Supersymmetric fermions on an open chain of six sites

Spinless fermions may not occupy both ends of a bond, and the bonds are 1–2, 2–3, 3–4, 4–5, 5–6. Pᵢ projects on the states with all neighbours of i empty, and H = Σᵢ λᵢ²Pᵢ + Σ λᵢλⱼ(Pᵢc†ᵢcⱼPⱼ + h.c.), the second sum over bonds. Find the lowest eigenvalue E₀, and the particle numbers N at which it occurs, for
  (a) λ = (1, 1, 1, 1, 1, 1)
  (b) λ = (1, 1, 2, 2, 1, 1)
  (c) λ = (2, 1, 2, 2, 1, 1)
  (d) λ = (1, 1, 3, 3, 1, 1)

(a) Q = Σ λᵢcᵢPᵢ has Q² = 0 and QQ† + Q†Q = H. So H ≥ 0, and Q pairs every state of positive energy with one of the other parity. Counting configurations by N gives Witten's index 1 − 6 + 10 − 4 = 1, so E₀ = 0. With kets listing the occupied sites, created in ascending order, Q|i⟩ = λᵢ|∅⟩ and
  Q|13⟩ = −|1⟩ + |3⟩; Q|14⟩ = −|1⟩ + |4⟩; Q|15⟩ = −|1⟩ + |5⟩; Q|16⟩ = −|1⟩ + |6⟩; Q|24⟩ = −|2⟩ + |4⟩; Q|25⟩ = −|2⟩ + |5⟩; Q|26⟩ = −|2⟩ + |6⟩; Q|35⟩ = −|3⟩ + |5⟩; Q|36⟩ = −|3⟩ + |6⟩; Q|46⟩ = −|4⟩ + |6⟩
  Q|135⟩ = |13⟩ − |15⟩ + |35⟩; Q|136⟩ = |13⟩ − |16⟩ + |36⟩; Q|146⟩ = |14⟩ − |16⟩ + |46⟩; Q|246⟩ = |24⟩ − |26⟩ + |46⟩
On N = 1 to 3, Q has the ranks 1, 5, 4, whatever the λ, as rescaling each ket by the product of its λᵢ shows. A sector has as many zero-energy states as configurations, minus the ranks of Q into it and out of it. At N = 2 the number of zero-energy states is 10 − 5 − 4 = 1, namely |13⟩ − 4|14⟩ + 6|15⟩ − 3|16⟩ + 5|24⟩ − 11|25⟩ + 6|26⟩ + 5|35⟩ − 4|36⟩ + |46⟩. On that state Q gives the coefficients −1 + 4 − 6 + 3 on |1⟩, −5 + 11 − 6 on |2⟩, 1 − 5 + 4 on |3⟩, −4 + 5 − 1 on |4⟩, 6 − 11 + 5 on |5⟩, −3 + 6 − 4 + 1 on |6⟩, and Q† gives 1 − 6 + 5 on |135⟩, 1 + 3 − 4 on |136⟩, −4 + 3 + 1 on |146⟩, 5 − 6 + 1 on |246⟩. All these sums vanish. So E₀ = 0, and it occurs only at N = 2.

(b) Now
  Q|13⟩ = −2|1⟩ + |3⟩; Q|14⟩ = −2|1⟩ + |4⟩; Q|15⟩ = −|1⟩ + |5⟩; Q|16⟩ = −|1⟩ + |6⟩; Q|24⟩ = −2|2⟩ + |4⟩; Q|25⟩ = −|2⟩ + |5⟩; Q|26⟩ = −|2⟩ + |6⟩; Q|35⟩ = −|3⟩ + 2|5⟩; Q|36⟩ = −|3⟩ + 2|6⟩; Q|46⟩ = −|4⟩ + 2|6⟩
  Q|135⟩ = |13⟩ − 2|15⟩ + |35⟩; Q|136⟩ = |13⟩ − 2|16⟩ + |36⟩; Q|146⟩ = |14⟩ − 2|16⟩ + |46⟩; Q|246⟩ = |24⟩ − 2|26⟩ + |46⟩
On N = 1 to 3, Q has the ranks 1, 5, 4. At N = 2 the number of zero-energy states is 10 − 5 − 4 = 1, namely 8|13⟩ − 14|14⟩ + 15|15⟩ − 3|16⟩ + 22|24⟩ − 59|25⟩ + 15|26⟩ + 22|35⟩ − 14|36⟩ + 8|46⟩. On that state Q gives the coefficients −16 + 28 − 15 + 3 on |1⟩, −44 + 59 − 15 on |2⟩, 8 − 22 + 14 on |3⟩, −14 + 22 − 8 on |4⟩, 15 − 59 + 44 on |5⟩, −3 + 15 − 28 + 16 on |6⟩, and Q† gives 8 − 30 + 22 on |135⟩, 8 + 6 − 14 on |136⟩, −14 + 6 + 8 on |146⟩, 22 − 30 + 8 on |246⟩. All these sums vanish. So E₀ = 0, and it occurs only at N = 2.

(c) Now
  Q|13⟩ = −2|1⟩ + 2|3⟩; Q|14⟩ = −2|1⟩ + 2|4⟩; Q|15⟩ = −|1⟩ + 2|5⟩; Q|16⟩ = −|1⟩ + 2|6⟩; Q|24⟩ = −2|2⟩ + |4⟩; Q|25⟩ = −|2⟩ + |5⟩; Q|26⟩ = −|2⟩ + |6⟩; Q|35⟩ = −|3⟩ + 2|5⟩; Q|36⟩ = −|3⟩ + 2|6⟩; Q|46⟩ = −|4⟩ + 2|6⟩
  Q|135⟩ = |13⟩ − 2|15⟩ + 2|35⟩; Q|136⟩ = |13⟩ − 2|16⟩ + 2|36⟩; Q|146⟩ = |14⟩ − 2|16⟩ + 2|46⟩; Q|246⟩ = |24⟩ − 2|26⟩ + |46⟩
On N = 1 to 3, Q has the ranks 1, 5, 4. At N = 2 the number of zero-energy states is 10 − 5 − 4 = 1, namely 4|13⟩ − 10|14⟩ + 15|15⟩ − 3|16⟩ + 22|24⟩ − 56|25⟩ + 12|26⟩ + 13|35⟩ − 5|36⟩ + 2|46⟩. On that state Q gives the coefficients −8 + 20 − 15 + 3 on |1⟩, −44 + 56 − 12 on |2⟩, 8 − 13 + 5 on |3⟩, −20 + 22 − 2 on |4⟩, 30 − 56 + 26 on |5⟩, −6 + 12 − 10 + 4 on |6⟩, and Q† gives 4 − 30 + 26 on |135⟩, 4 + 6 − 10 on |136⟩, −10 + 6 + 4 on |146⟩, 22 − 24 + 2 on |246⟩. All these sums vanish. So E₀ = 0, and it occurs only at N = 2.

(d) Now
  Q|13⟩ = −3|1⟩ + |3⟩; Q|14⟩ = −3|1⟩ + |4⟩; Q|15⟩ = −|1⟩ + |5⟩; Q|16⟩ = −|1⟩ + |6⟩; Q|24⟩ = −3|2⟩ + |4⟩; Q|25⟩ = −|2⟩ + |5⟩; Q|26⟩ = −|2⟩ + |6⟩; Q|35⟩ = −|3⟩ + 3|5⟩; Q|36⟩ = −|3⟩ + 3|6⟩; Q|46⟩ = −|4⟩ + 3|6⟩
  Q|135⟩ = |13⟩ − 3|15⟩ + |35⟩; Q|136⟩ = |13⟩ − 3|16⟩ + |36⟩; Q|146⟩ = |14⟩ − 3|16⟩ + |46⟩; Q|246⟩ = |24⟩ − 3|26⟩ + |46⟩
On N = 1 to 3, Q has the ranks 1, 5, 4. At N = 2 the number of zero-energy states is 10 − 5 − 4 = 1, namely 9|13⟩ − 12|14⟩ + 10|15⟩ − |16⟩ + 21|24⟩ − 73|25⟩ + 10|26⟩ + 21|35⟩ − 12|36⟩ + 9|46⟩. On that state Q gives the coefficients −27 + 36 − 10 + 1 on |1⟩, −63 + 73 − 10 on |2⟩, 9 − 21 + 12 on |3⟩, −12 + 21 − 9 on |4⟩, 10 − 73 + 63 on |5⟩, −1 + 10 − 36 + 27 on |6⟩, and Q† gives 9 − 30 + 21 on |135⟩, 9 + 3 − 12 on |136⟩, −12 + 3 + 9 on |146⟩, 21 − 30 + 9 on |246⟩. All these sums vanish. So E₀ = 0, and it occurs only at N = 2.